Ground-state bootstrap of a soft mode with three components

On the whole of ℝ³, with ħ = 1, H = ½(p_x² + p_y² + p_z²) + V and
  V = −(x² + y² + z²) + 0.1(x² + y² + z²)².
Bound the ground energy E₀ on both sides.

Bounds, including derived ones, are rounded outwards (lower ones down, upper ones up). Widths, growth factors and percentages come from the printed numbers, and keep two significant digits.

Expanded, V = 0.1x⁴ + 0.2x²y² + 0.2x²z² + 0.1y⁴ + 0.2y²z² + 0.1z⁴ − x² − y² − z². The ground state is invariant under z → −z, y → −y, x → −x, (y, z) → (z, y) and (x, y) → (y, x). The partial derivatives of V are
  V_x = 0.4x³ + 0.4xy² + 0.4xz² − 2x
  V_y = 0.4x²y + 0.4y³ + 0.4yz² − 2y
  V_z = 0.4x²z + 0.4y²z + 0.4z³ − 2z
Stationarity, ⟨[H, O]⟩ = 0, gives
  O = xp_x: ⟨p_x²⟩ = 0.4⟨x⁴⟩ + 0.4⟨x²y²⟩ + 0.4⟨x²z²⟩ − 2⟨x²⟩
So E₀ = ⟨ε⟩, with ε = 0.3x⁴ + 0.6x²y² + 0.6x²z² + 0.3y⁴ + 0.6y²z² + 0.3z⁴ − 2x² − 2y² − 2z².

Every state has ⟨O†O⟩ ≥ 0, and the ground state also has ⟨O†[H, O]⟩ ≥ 0, as O cannot lower its energy. For O = ∂_x + W, with a polynomial W, these are ⟨P⟩ ≥ 0 and ⟨N⟩ ≥ 0, where
  P = xV_x + W² − W_x, N = ½V_xx − 2WV_x + 0.5|∇W|², and likewise in the other variables.

From below:
  O = ∂_x + 0.3x: P₁ = 0.4x⁴ + 0.4x²y² + 0.4x²z² − 1.91x² − 0.3
  O = ∂_y + 0.3y: P₂ = 0.4x²y² + 0.4y⁴ + 0.4y²z² − 1.91y² − 0.3
  O = ∂_z + 0.3z: P₃ = 0.4x²z² + 0.4y²z² + 0.4z⁴ − 1.91z² − 0.3
  ε − 0.5P₁ − 0.5P₂ − 0.5P₃ = 0.1x⁴ + 0.2x²y² + 0.2x²z² + 0.1y⁴ + 0.2y²z² + 0.1z⁴ − 1.045x² − 1.045y² − 1.045z² + 0.45
This equals −2.3 + vᵀGv, where the positive pivots of G's Gaussian elimination show that it is a sum of squares:
  v = (x² + y² + z², 1), G = [0.1, −0.5225; −0.5225, 2.75], pivots ≈ 0.10, 0.020
Hence E₀ ≥ −2.3.

From above:
  O = ∂_x + 0.75x: N₄ = −0.6x⁴ − 0.6x²y² − 0.6x²z² + 3.6x² + 0.2y² + 0.2z² − 0.71875
  O = ∂_y + 0.75y: N₅ = −0.6x²y² − 0.6y⁴ − 0.6y²z² + 0.2x² + 3.6y² + 0.2z² − 0.71875
  O = ∂_z + 0.75z: N₆ = −0.6x²z² − 0.6y²z² − 0.6z⁴ + 0.2x² + 0.2y² + 3.6z² − 0.71875
  −ε − 0.5N₄ − 0.5N₅ − 0.5N₆ = 1.078125
This equals 1.078125.
Hence E₀ ≤ −1.078125.

Give weight 1 to x, y and z and weight 2 to each momentum. Both conditions, for all O up to a total weight, and stationarity, for products of two such O, form a semidefinite program in the moments. Its least and greatest ⟨H⟩ bound E₀, and its duals are checked exactly. The width between the bounds is relative to the zero-point energy, E₀ − min V ≈ 0.950.

constraints | free moments | lower | upper | width | seconds
⟨V⟩ with position moments only | 3 | −2.5001 | none | — | 0.03
weight 2, without ⟨O†[H, O]⟩ ≥ 0 | 3 | −2.280 | none | — | 0.05
weight 2 (13 operators) | 3 | −2.280 | −1.078 | 1.3 | 0.07
weight 3 (32 operators) | 7 | −1.594 | −1.078 | 0.54 | 0.2
weight 4 (71 operators) | 13 | −1.55113 | −1.431 | 0.13 | 0.4
weight 5 (140 operators) | 22 | −1.550389 | −1.54989 | 5.3×10⁻⁴ | 1
weight 6 (259 operators) | 36 | −1.55034827 | −1.550347879 | 4.1×10⁻⁷ | 3

Trial states give E₀ ≤ −1.387 (Hartree product) and E₀ ≤ −1.55034794 (34 oscillator states a variable). The bootstrap's upper bound passes the first at weight 4.

With constraints left out at weight 5, each bound's distance from the opposite end of the best interval, [−1.55034827, −1.55034794], grows by the factor in brackets:

restriction | lower | upper
no product of two momenta | −1.5531 (×67) | −1.502 (×110)
no O above weight 2 mixes variables | −1.801 (×6100) | −1.078 (×1000)
⟨O†O⟩ only without momenta | −1.569 (×450) | −1.517 (×73)
⟨O†[H, O]⟩ ≥ 0 only to weight 4, stationarity kept | −1.55113 (×19) | −1.431 (×260)
⟨O†O⟩ only to weight 4 | −1.55065 (×7.4) | −1.523 (×60)

The same constraints bound other means. The further columns are uncertified.

mean of | certified at weight 5 | a loose optimum at weight 2, without ⟨O†[H, O]⟩ ≥ 0 | Hartree product state
x² | [1.49597, 1.49649] | 1.736 | 1.34
x²y² | [1.65013, 1.65085] | 1.00 | 1.80
x⁴ | [4.9504, 4.9526] | 7.031 | 3.80
p_x² | [0.30832, 0.30873] | 0.14 | 0.28

The loose optimum has ⟨x⁴⟩/⟨x²⟩² = 2.33, while the true ratio is in [2.210, 2.214]. The covariance of x² and y² is in [−0.5894, −0.5870], so they are anticorrelated. A Gaussian with variances 0.83, 0.38 and 0.83, centred at (0, 1.5, 0), gives E₀ ≤ −1.172, above the best upper bound by 40% of the zero-point energy.